Bounds on the spread of a π₄ hole in diketopyrrolopyrrole

Diketopyrrolopyrrole, C₆H₄N₂O₂, has the SMILES O=C1NC=C2C(=O)NC=C12, whose order numbers its heavy atoms. It is held planar, with these (y, z) in Å and their images under (y, z) → (−y, −z): O1 (0.76, 2.88), C2 (0.17, 1.82), N3 (−1.26, 1.70), C4 (−1.69, 0.39), C5 (−0.59, −0.42). Hydrogens lie on the outer bisectors, with N–H = 1.01 Å and C–H = 1.09 Å. Ĥ is the Coulomb Hamiltonian of 8 of its 12 valence π electrons (62 electrons in all are frozen) in 8 orbitals: π₃² π₄² π₅² π₆² of Hartree–Fock (RHF) in 6-31G, and the 4 virtual π combinations closest to the STO-3G space. Its rounded integrals define a finite-basis problem, not the continuum one. Energies are in eV, with totals counted from E(RHF) = −487.926 Eh. The Fock levels are π₃ −13.59, π₄ −13.27 (28% each on O1 and O7), π₅ −10.79 (25% each on C10 and C5), π₆ −8.18 (17% each on C10 and C5), π₇ 2.67 (25% each on C4 and C9), π₈ 5.84 (17% each on C2 and C6), π₉ 9.07 (20% each on C2 and C6) and π₁₀ 10.50 (26% each on C10 and C5). Percentages are uncertified weights of orbitals on atoms and, below, of vectors in excitations i → a of the RHF determinant (only the largest are listed).

ψ is the lowest of 900 ¹Ag states (in C₂h). An electron is suddenly removed from π₄. Bound the probability F(t) that the ion is left less than t above ψ, from k Lanczos steps on the normalized hole state. Their diagonal and off-diagonal elements a_k and b_k are fixed by its first 2k energy moments (ψ comes from an untimed, verified diagonalization). Bounds are rounded outwards. Widths are taken from the printed bounds; other table entries, intermediate steps and diagnostics use unrounded values.

The π₄ spin orbital has occupation 0.9812, and its hole spreads over 1176 ²Au states with mean a₁ = 13.775, against Koopmans' 13.27. The variance, b₁² = 3.425², is 34% π₃ π₆ → π₇, 8.7% π₃ π₄ → π₈ and 8.5% π₄ π₆ → π₈. By Cantelli, F(10) ≤ 3.425²/(3.425² + 3.775²) ≈ 0.452 and F(22) ≥ 8.225²/(3.425² + 8.225²) ≈ 0.852.

With a₂ = 21.447 and b₂ = 4.875, the orthonormal polynomials at t = 16 are p₁ = 2.225/3.425 = 0.6496 and p₂ = (−5.447×0.6496 − 3.425)/4.875 = −1.4284. So a line at 16 can hold at most 1/(1 + 0.6496² + 1.4284²) ≈ 0.289. It does so when the Lanczos matrix is extended to 3×3 with the diagonal element 16 − 4.875×0.6496/(−1.4284) ≈ 18.2, which gives the rounded weights 0.6562 at 11.8, 0.2887 at 16 and 0.0550 at 25.6. By the Chebyshev–Markov–Stieltjes inequalities, its weight below t, without and with that line, encloses the true one: F(16) is in [0.656, 0.946]. No gap is needed.

The chain goes on with (a, b) = (26.1, 9.5), (35.8, 14.3), …, and 32 steps take 16 ms. The table bounds F(t), and its last row the most that any cell of a fine partition of the energy axis can hold:
t | k = 1 | k = 2 | k = 4 | k = 8 | k = 16 | k = 32
10 | [0, 0.452] | [0, 0.174] | [0, 0.041] | [0, 0.009] | [0, 0.002] | [0, 0.001]
12 | [0, 0.789] | [0, 0.736] | [0, 0.714] | [0.001, 0.699] | [0.029, 0.617] | [0.491, 0.492]
13 | [0, 0.952] | [0.039, 0.912] | [0.311, 0.848] | [0.448, 0.813] | [0.522, 0.796] | [0.791, 0.792]
14 | [0.004, 1] | [0.320, 0.927] | [0.583, 0.867] | [0.626, 0.846] | [0.729, 0.806] | [0.791, 0.792]
15 | [0.113, 1] | [0.537, 0.936] | [0.677, 0.888] | [0.704, 0.869] | [0.772, 0.816] | [0.791, 0.792]
16 | [0.296, 1] | [0.656, 0.946] | [0.722, 0.913] | [0.751, 0.891] | [0.784, 0.843] | [0.791, 0.793]
18 | [0.603, 1] | [0.765, 0.966] | [0.776, 0.958] | [0.807, 0.938] | [0.840, 0.920] | [0.891, 0.897]
22 | [0.852, 1] | [0.855, 1] | [0.889, 0.993] | [0.908, 0.984] | [0.921, 0.973] | [0.941, 0.963]
any one line | ≤ 1 | ≤ 0.90 | ≤ 0.82 | ≤ 0.73 | ≤ 0.60 | ≤ 0.49

Diagonalization (uncertified) finds the main lines 0.48 at 11.83 (46% π₄ hole), 0.30 at 12.91 (47% π₆² → π₇), 0.018 at 16.43 (31% π₆² → π₉) and 0.083 at 16.98 (37% π₄ π₅ → π₇). At k = 32, the moments prove that no state of the ion holds half of the π₄ hole, so the orbital picture fails for it.

For each hole, the same bounds on F at a window's two ends bound the weight in it:
hole | occupation | a₁ | b₁ | k | heaviest Ritz line | window | weight in it
π₃ | 0.986 | 13.88 | 3.08 | 32 | 0.732 at 12.36 | 10 to 14 | [0.731, 0.732]
π₄ | 0.981 | 13.77 | 3.42 | 32 | 0.485 at 11.83 | 10 to 14 | [0.791, 0.792]
π₅ | 0.985 | 11.07 | 2.95 | 32 | 0.930 at 10.36 | 8 to 12 | [0.943, 0.944]
π₆ | 0.956 | 8.93 | 3.04 | 32 | 0.941 at 8.24 | 6 to 10 | [0.940, 0.941]